Order of two Bloch levels at M in a hexagonal lattice with space group P6

A particle in the infinite continuum has H = −∇² + V, with

V = 0.5 C₁ + 0.5 C₂ − 0.5 C₃ + 0.2 C₄
C₁ = sin z
C₂ = [cos x + cos y + cos(x − y)] cos z
C₃ = [cos x + cos y + cos(x − y)] sin z
C₄ = cos(3x − y) + cos(2x − 3y) + cos(x + 2y)

The coordinates are the phases bᵢ·r of the cell's reciprocal basis, so ∇² = ∂x² + ∂x∂y + ∂y² + 1.5∂z², with energies in units of ħ²b₁²/2m. Reciprocal vectors G = (h, j, l) have integer entries, and |G|² = h² + hj + j² + 1.5l².

At Bloch vector k = (1/2, 0, 0), sector A is even under (x, y, z) → (−x, −y, z). Sector B is odd under (−x, −y, z). Bound their lowest levels, E_A and E_B, and Δ = E_B − E_A.

Bounds are rounded outwards (lower ones down, upper ones up), and each term in a sum's upper bound is rounded up. Percentages, and bounds on Δ for this V, come from the printed numbers.

Term by term V ≥ −(0.5×1 + 0.5×3 + 0.5×3 + 0.2×3) = −4.1, and subdividing the cell proves V ≥ v = −1.76.

Sector A has symmetrized waves of kinetic energy 0.25, 0.75, 1.75, …, of which 17 are needed.

function | kinetic energy t | mean square
f₁ = cos(x/2) | 0.25 | 1/2
f₂ = cos(x/2) cos z | 1.75 | 1/4
f₃ = cos(x/2) sin z | 1.75 | 1/4
f₄ = cos(x/2 − y) cos z | 2.25 | 1/4
f₅ = cos(x/2 − y) sin z | 2.25 | 1/4
f₆ = cos(3x/2 − y) cos z | 3.25 | 1/4
f₇ = cos(3x/2 − y) sin z | 3.25 | 1/4
f₈ = cos(x/2 + y) cos z | 3.25 | 1/4
f₉ = cos(x/2 + y) sin z | 3.25 | 1/4
f₁₀ = cos(3x/2) cos z | 3.75 | 1/4
f₁₁ = cos(3x/2) sin z | 3.75 | 1/4
f₁₂ = cos(5x/2 − y) | 4.75 | 1/2
f₁₃ = cos(x/2 + 2y) | 5.25 | 1/2
f₁₄ = cos(3x/2 − 3y) | 6.75 | 1/2
f₁₅ = cos(5x/2 − 3y) | 7.75 | 1/2
f₁₆ = cos(3x/2 + 2y) | 9.25 | 1/2
f₁₇ = cos(7x/2 − y) | 9.75 | 1/2

C₁f₁ = f₃
C₂f₁ = (1/2) f₂ + f₄ + (1/2) f₆ + (1/2) f₈ + (1/2) f₁₀
C₃f₁ = (1/2) f₃ + f₅ + (1/2) f₇ + (1/2) f₉ + (1/2) f₁₁
C₄f₁ = (1/2) f₁₂ + (1/2) f₁₃ + (1/2) f₁₄ + (1/2) f₁₅ + (1/2) f₁₆ + (1/2) f₁₇
Vf₁ = 0.25 f₂ + 0.25 f₃ + 0.5 f₄ − 0.5 f₅ + 0.25 f₆ − 0.25 f₇ + 0.25 f₈ − 0.25 f₉ + 0.25 f₁₀ − 0.25 f₁₁ + 0.1 f₁₂ + 0.1 f₁₃ + 0.1 f₁₄ + 0.1 f₁₅ + 0.1 f₁₆ + 0.1 f₁₇

So f₁ has energy θ = 0.25, and squared couplings (after normalization) w₂ = 0.25²/2 = 0.03125, w₃ = 0.25²/2 = 0.03125, w₄ = 0.5²/2 = 0.125, w₅ = 0.5²/2 = 0.125, w₆ = 0.25²/2 = 0.03125, w₇ = 0.25²/2 = 0.03125, w₈ = 0.25²/2 = 0.03125, w₉ = 0.25²/2 = 0.03125, w₁₀ = 0.25²/2 = 0.03125, w₁₁ = 0.25²/2 = 0.03125, w₁₂ = 0.1² = 0.01, w₁₃ = 0.1² = 0.01, w₁₄ = 0.1² = 0.01, w₁₅ = 0.1² = 0.01, w₁₆ = 0.1² = 0.01 and w₁₇ = 0.1² = 0.01. W = V − v is nonnegative with mean 1.76 in f₁, so Cauchy–Schwarz gives W ≥ |Wf₁⟩⟨Wf₁|/⟨f₁, Wf₁⟩ (Aronszajn). This rank-one term lifts the lowest level of −∇² + v from −1.51 to at least E, for any E between that and the next level, −1.01, at which Σ w/(t + v − E) ≤ 1.76²/(E + 1.51) − 1.76. At E = −1.02 the left side is 0.0625/1.01 + 0.25/1.51 + 0.125/2.51 + 0.0625/3.01 + 0.01/4.01 + 0.01/4.51 + 0.01/6.01 + 0.01/7.01 + 0.01/8.51 + 0.01/9.01 ≤ 0.062 + 0.166 + 0.050 + 0.021 + 0.003 + 0.003 + 0.002 + 0.002 + 0.002 + 0.002 = 0.313 and the right is at least 4.561, so E_A ≥ −1.02. V averages 0 in f₄, so f₁ + u f₄ has energy (0.25 + 0.5 u + 1.125 u²)/(1 + 0.5 u²), and u = −0.24 gives E_A ≤ 0.19.

Sector B starts at t = 0.25, 0.75, 1.75, …, of which 15 are needed.

function | t | mean square
g₁ = sin(x/2) | 0.25 | 1/2
g₂ = sin(x/2) sin z | 1.75 | 1/4
g₃ = sin(x/2) cos z | 1.75 | 1/4
g₄ = sin(3x/2 − y) sin z | 3.25 | 1/4
g₅ = sin(3x/2 − y) cos z | 3.25 | 1/4
g₆ = sin(x/2 + y) sin z | 3.25 | 1/4
g₇ = sin(x/2 + y) cos z | 3.25 | 1/4
g₈ = sin(3x/2) sin z | 3.75 | 1/4
g₉ = sin(3x/2) cos z | 3.75 | 1/4
g₁₀ = sin(5x/2 − y) | 4.75 | 1/2
g₁₁ = sin(x/2 + 2y) | 5.25 | 1/2
g₁₂ = sin(3x/2 − 3y) | 6.75 | 1/2
g₁₃ = sin(5x/2 − 3y) | 7.75 | 1/2
g₁₄ = sin(3x/2 + 2y) | 9.25 | 1/2
g₁₅ = sin(7x/2 − y) | 9.75 | 1/2

C₁g₁ = g₂
C₂g₁ = −(1/2) g₃ + (1/2) g₅ + (1/2) g₇ + (1/2) g₉
C₃g₁ = −(1/2) g₂ + (1/2) g₄ + (1/2) g₆ + (1/2) g₈
C₄g₁ = −(1/2) g₁₀ − (1/2) g₁₁ − (1/2) g₁₂ + (1/2) g₁₃ + (1/2) g₁₄ + (1/2) g₁₅
Vg₁ = 0.75 g₂ − 0.25 g₃ − 0.25 g₄ + 0.25 g₅ − 0.25 g₆ + 0.25 g₇ − 0.25 g₈ + 0.25 g₉ − 0.1 g₁₀ − 0.1 g₁₁ − 0.1 g₁₂ + 0.1 g₁₃ + 0.1 g₁₄ + 0.1 g₁₅

Here θ = 0.25, and w₂ = 0.75²/2 = 0.28125, w₃ = 0.25²/2 = 0.03125, w₄ = 0.25²/2 = 0.03125, w₅ = 0.25²/2 = 0.03125, w₆ = 0.25²/2 = 0.03125, w₇ = 0.25²/2 = 0.03125, w₈ = 0.25²/2 = 0.03125, w₉ = 0.25²/2 = 0.03125, w₁₀ = 0.1² = 0.01, w₁₁ = 0.1² = 0.01, w₁₂ = 0.1² = 0.01, w₁₃ = 0.1² = 0.01, w₁₄ = 0.1² = 0.01 and w₁₅ = 0.1² = 0.01. Now W has mean 1.76, and E = −1.02 lies between −1.51 and −1.01. The sum is 0.3125/1.01 + 0.125/2.51 + 0.0625/3.01 + 0.01/4.01 + 0.01/4.51 + 0.01/6.01 + 0.01/7.01 + 0.01/8.51 + 0.01/9.01 ≤ 0.310 + 0.050 + 0.021 + 0.003 + 0.003 + 0.002 + 0.002 + 0.002 + 0.002 = 0.395, against 1.76²/0.49 − 1.76 ≥ 4.561, so E_B ≥ −1.02. V averages 0 in g₂, so g₁ + u g₂ has energy (0.25 + 0.75 u + 0.875 u²)/(1 + 0.5 u²), and u = −0.45 gives E_B ≤ 0.09.

So far −1.21 ≤ Δ ≤ 1.11, which leaves the order open. Now let P project on a sector's n functions of least kinetic energy, listed above or not. Ritz's upper bound ignores the rest. Schur's lower bound keeps the couplings to them, but lowers V to −1.76 among them. Aronszajn's lowers W = V + 1.76 ≥ 0 to WP(PWP)⁻¹PW, and also bounds the second level, which Temple's inequality needs.

sector | n | Ritz (upper) | Schur | Aronszajn | Temple | (upper − best lower)/splitting | time
A | 1 | 0.25 | −1.02 | −1.02 | no bound | 3321% | 4 ms
A | 6 | 0.21 | −0.27 | −0.18 | no bound | 1020% | 5 ms
A | 15 | 0.054 | 0.007 | 0.011 | −0.382 | 112% | 7 ms
A | 39 | 0.0312 | 0.0246 | 0.0247 | −0.0979 | 17% | 13 ms
A | 90 | 0.02606 | 0.02590 | 0.02590 | 0.02051 | 0.42% | 34 ms
A | 177 | 0.0259205 | 0.0259178 | 0.0259179 | 0.0257694 | 0.0068% | 0.1 s
B | 1 | 0.25 | −1.02 | −1.02 | no bound | 3321% | 4 ms
B | 6 | 0.06 | −0.08 | −0.06 | −1.32 | 314% | 5 ms
B | 15 | 0.019 | −0.029 | −0.026 | −0.268 | 118% | 6 ms
B | 39 | −0.0068 | −0.0136 | −0.0134 | −0.0876 | 17% | 12 ms
B | 90 | −0.012232 | −0.012332 | −0.012330 | −0.014544 | 0.26% | 34 ms
B | 177 | −0.0123184 | −0.0123213 | −0.0123213 | −0.0124222 | 0.0076% | 0.1 s

Hence −0.0382418 ≤ Δ ≤ −0.0382363, and B is lower. Among all the levels at this k (uncertified), E_A is band 2 and E_B is band 1.

First-order perturbation theory gives Δ = 0, missing the splitting. Second order gives 0.25 − 0.0625/1.5 − 0.25/2 − 0.125/3 − 0.0625/3.5 − 0.01/4.5 − 0.01/5 − 0.01/6.5 − 0.01/7.5 − 0.01/9 − 0.01/9.5 ≈ 0.0146 for A, which is provably too low, by about 30% of |Δ|. For B it gives 0.25 − 0.3125/1.5 − 0.125/3 − 0.0625/3.5 − 0.01/4.5 − 0.01/5 − 0.01/6.5 − 0.01/7.5 − 0.01/9 − 0.01/9.5 ≈ −0.0271, which is provably too low, by about 39% of |Δ|.

By Hellmann–Feynman, ⟨C⟩ is a level's slope in that term's amplitude. Every term has mean 0 in f₁ and g₁. The means in the converged states are uncertified, and the last column is proved.

term | mean in state A | in state B | Δ without the term
C₁ | −0.15 | −0.42 | [0.150, 0.151]
C₂ | −0.40 | −0.19 | [−0.0828, −0.0826]
C₃ | 0.28 | 0.34 | [0.0625, 0.0626]
C₄ | −0.07 | −0.11 | [−0.0301, −0.0300]

Removing C₁ or C₃ reverses the order.